Two bosons and an impurity in a one-dimensional trap

Two identical bosons A of mass 1 and an atom B of mass 1 move on a continuous line, each in a harmonic trap with ħ = ω = 1. Pairs repel by gδ(x − x′), with g(AA) = 10 and g(AB) = 2. E is the third level of even parity of the internal motion, without the centre of mass's ½.

Bounds are rounded outwards (lower ones down, upper ones up). Gaps come from the printed numbers.

In mass-scaled coordinates this is a plane oscillator, where a pair of reduced mass μ makes a δ line of strength γ = g√μ: 10√(1/2) = 7.0711 for AA and 2√(1/2) = 1.4142 for AB. Each ordering fills a wedge of angle φ, with cos²φ = (1/2) × (1/2)/1² = 1/4 (60.00°) for AAB and cos²φ = (1/2) × (1/2)/1² = 1/4 (60.00°) for ABA. Free levels are 1, 3, 3, 5, 5, 5, 7, 7, …, and hard cores on all three pairs give 3 + 180°/60.00° in AAB, so 3 ≤ E ≤ 6.

In the free states with (2, 0) and (0, 2) quanta along and across AA, √π V = 7.0711 × [[1, 0], [0, 1/2]] + 2 × 1.4142 × [[11/32, 9/32], [9/32, 19/32]] ≈ [[8.043, 0.795], [0.795, 5.215]], with eigenvalues 5.007 and 8.251, so first order estimates 3 + 8.251/√π = 7.655, beyond even the hard-core value.

Weinstein weakens each line by letting it act on only n Hermite modes. With G their free resolvent, each negative eigenvalue of 1/γ + G(ε) is a level lifted above ε. Take ε = 4.09 and the mode exp(−x²/2), which leaves 3.59 for the motion across. On one line G = Γ(−1.545)/2Γ(−1.045) = 0.05287. Between lines √π G = Σⱼ C(2j, j) 4⁻ʲ cos²ʲφ/(2j + 1 − ε):
AA and AB: −1/3.09 − (1/8)/1.09 + (3/128)/0.91 + (5/1024)/2.91 + 0.00107/4.91 + …, so the whole series gives G = −0.23166
AB and the other AB: −1/3.09 − (1/8)/1.09 + (3/128)/0.91 + (5/1024)/2.91 + 0.00107/4.91 + …, so G = −0.23166.
On AA and the normalized sum of the AB modes (whose coupling to AA gains √2), 1/γ + G = [[0.14142 + 0.05287, −0.32762], [−0.32762, 0.70711 + 0.05287 − 0.23166]], with eigenvalues −0.0064 and 0.729. Of three free levels under 4.09, two can stay, so E ≥ 4.09. At 4.14, [[0.224, −0.318], [−0.318, 0.565]] lifts zero of three, too few.

Rayleigh–Ritz with polynomials in each wedge's polar coordinates gives upper bounds. Gaps are relative to the shift from 3, about 1.59.
n | trial functions | lower | upper | gap | time
1 | hard cores | 4.09 | 6.00 | 120% | 80 ms
2 | 15 | 4.19 | 5.05 | 54% | 90 ms
4 | 45 | 4.565 | 4.589 | 1.5% | 0.10 s
8 | 91 | 4.5843 | 4.5887 | 0.28% | 0.14 s
16 | 191 | 4.5874 | 4.5887 | 0.082% | 0.29 s
32 | 305 | 4.58827 | 4.58862 | 0.022% | 0.61 s
So 4.58827 ≤ E ≤ 4.58862. Eight modes give 3.794 without AA (whose trial ⟨V⟩ is 0.137) and 3.850 without AB (whose trial ⟨V⟩ is 0.535).

The same methods enclose the other low levels of this symmetry.
level | free | bounds (lower at n = 8) | all cores hard
lowest | 1 | [2.7156, 2.7170] | 1 + 180°/60.00° ≈ 4.000 in AAB
second | 3 | [3.838075, 3.838083] | 1 + 180°/60.00° ≈ 4.000 in ABA
fourth | 5 | [5.804323, 5.804359] | 3 + 180°/60.00° ≈ 6.000 in ABA
fifth | 5 | [6.167078, 6.167115] | 1 + 360°/60.00° ≈ 7.000 in AAB
sixth | 5 | [6.4855, 6.4946] | 5 + 180°/60.00° ≈ 8.000 in AAB

Scaling all couplings:
g(AA), g(AB) | lower at n = 16 | upper
1, 0.2 | 3.376107 | 3.376139
5, 1 | 4.13570 | 4.13647
20, 4 | 5.04781 | 5.04869
100, 20 | 5.756470 | 5.756539